An off-centre donor in a flat parabolic dot

The confinement has ω_x = 2 and ω_y = 2. In effective atomic units and without spin, H = ½p² + 2(x − 3)² + 2y² − 1/r. Enclose E, the lowest level with even parity under y → −y, in the 2D continuum.

Bounds, including intermediate ones, are rounded outwards (lower ones down, upper ones up). Gaps and percentages come from the printed numbers.

Expanded, H = H₀ − 1/r with H₀ = ½p² + 2r² − 12x + 18. Its normal modes have Ω = 2 along x; Ω = 2 along y. So its spectrum in the sector starts at E₀ = 2.

Dropping the harmonic terms leaves the Coulomb level n = 1/2, so E ≥ −2. Giving 0.43p² to the attraction puts its level n = 1/2 at −2/0.86. Then H₀ − 0.43p² starts at 2·√0.14 ≥ 0.7483. Together, E ≥ −1.5773. From above, the trial function e^(−λr) with n, abs(m) = 1/2, 0 has ⟨H⟩ = 0.5λ² − 2λ + 18 + 3/λ², and λ = 2.4 gives E ≤ 16.6009.

To prove E ≥ ε, show that H − ε has no negative eigenvalue. For a share t of the kinetic energy, write H − ε = [t(p² + λ²)/2 − 1/r] + W. The bracket is diagonal in the Sturmians, which are Coulomb functions with the common exponent λ and ⟨1/r⟩ = 1. Its entries are tλn − 1, with n = radial nodes + |m| + ½, so only the first few are negative. If W ≥ 0, then W ≥ WP(PWP)⁻¹PW for any projector P (Aronszajn), and with P on a few Sturmians that leaves a finite matrix. For one function φ, with w = ⟨s, Wφ⟩ on each Sturmian s, the determinant changes sign, so that one negative eigenvalue is lifted, if ⟨φ, Wφ⟩ + Σw²/(tλn − 1) < 0. Sturmians left out of a table have w = 0.

Take t = 0.41, λ = 2.5 and ε = 0.2. Then H₀ − 0.205p² starts at 2·√0.59 ≥ 1.5362. That is at least ε + tλ²/2 = 1.48125, so W ≥ 0. For the single Sturmian φ with n, abs(m) = 1/2, 0,
  Wφ = [0.7375/r + 14.675 + 2r² − 12x]φ.
The table has each operator's element between s and φ at λ = 1. By scaling, w is their sum with the weights 14.675/2.5 = 5.87, 2/2.5³ = 0.128 and −12/2.5² = −1.92, plus 0.7375 for s = φ.
s (n, abs(m)) | overlap | r² | x | w | tλn − 1 | w²/(tλn − 1)
1/2, 0 | 1/2 | 3/4 | 0 | 3.769 | −0.4875 | −29.14
3/2, 0 | −1/2 | −9/4 | 0 | −3.223 | 0.5375 | 19.33
3/2, 1 | 0 | 0 | 3/4 | −1.440 | 0.5375 | 3.858
5/2, 0 | 0 | 9/4 | 0 | 0.2880 | 1.5625 | 0.05308
5/2, 1 | 0 | 0 | −√3/4 | 0.8314 | 1.5625 | 0.4424
7/2, 0 | 0 | −3/4 | 0 | −0.09600 | 2.5875 | 0.0036
The last column and ⟨φ, Wφ⟩ = 3.769 add up to −1.7 < 0. That lifts the bracket's only negative entry, so E ≥ 0.2.

Now P takes all Sturmians with n ≤ N. The upper bound is Rayleigh–Ritz's in the same shells, with its own λ, and both are checked in interval arithmetic.
N | functions | λ | t | lower | upper | gap/binding | seconds, given λ
1/2 | 1 | 2.4 | 0.43 | 0.2 | 17 | 49 | 0.02
3/2 | 3 | 3 | 0.17 | 1.05 | 10.5 | 28 | 0.02
5/2 | 6 | 2.8 | 0.13 | 1.35 | 6.2 | 14 | 0.01
9/2 | 15 | 2.5 | 0.093 | 1.61 | 3.2 | 4.7 | 0.02
13/2 | 28 | 3 | 0.064 | 1.646 | 2.17 | 1.5 | 0.02
19/2 | 55 | 3 | 0.0619 | 1.6585 | 1.737 | 0.23 | 0.03
27/2 | 105 | 4 | 0.03776 | 1.65979 | 1.6628 | 0.0089 | 0.1
39/2 | 210 | 5 | 0.02518 | 1.659885 | 1.659915 | 8.8e-5 | 0.4
55/2 | 406 | 5 | 0.02518 | 1.65990334 | 1.659903714 | 1.1e-6 | 1
71/2 | 666 | 6 | 0.017 | 1.65990371155 | 1.65990371169 | 4.1e-10 | 1
The binding energy obeys 0.34009628831 ≤ E₀ − E ≤ 0.34009628845, and relative gaps use its lower end. The earlier lower bounds fall short of the best upper one by 1080% (free atom), 952% (shared kinetic energy) and 429% (one-function projection).

Perturbation theory from −2 adds 18.75 at first order, and −159/256 (|m| = 0) and −11.8125 (|m| = 1) at second order. Its total, 4.32, is above the best upper bound by 782% of the binding energy.

Keeping only the lowest angular momenta, at N = 39/2 and the same λ, with t searched afresh:
max abs(m) | its weight in ψ at N = 71/2 (uncertified) | lower | upper
0 | 0.1361 | 0.1 | 17
1 | 0.2562 | 0.90 | 9.6
2 | 0.2142 | 1.21 | 5.2
3 | 0.1595 | 1.39 | 3.4
4 | 0.1062 | 1.50 | 2.56

The best Ritz function's moments (uncertified), with the first trial's in brackets, are ⟨1/r⟩ ≈ 0.342 (4.80), ⟨x²⟩ ≈ 9.08 (0.130), ⟨y²⟩ ≈ 0.249 (0.130) and ⟨x⟩ ≈ 2.97 (0).

Other levels, bounded the same way:
sector | level | lower | upper | level − E ≥ | ≤
odd in y | 1 | 3.66988 | 3.66989 | 2.00997 | 2.00999

Varying a factor on the confining frequencies:
factor | E₀ | binding at least | at most
0.3 | 0.6 | 1.00447 | 1.00449
0.7 | 1.4 | 0.34476 | 0.34477
1 | 2 | 0.34009 | 0.34010
1.4 | 2.8 | 0.33767 | 0.33770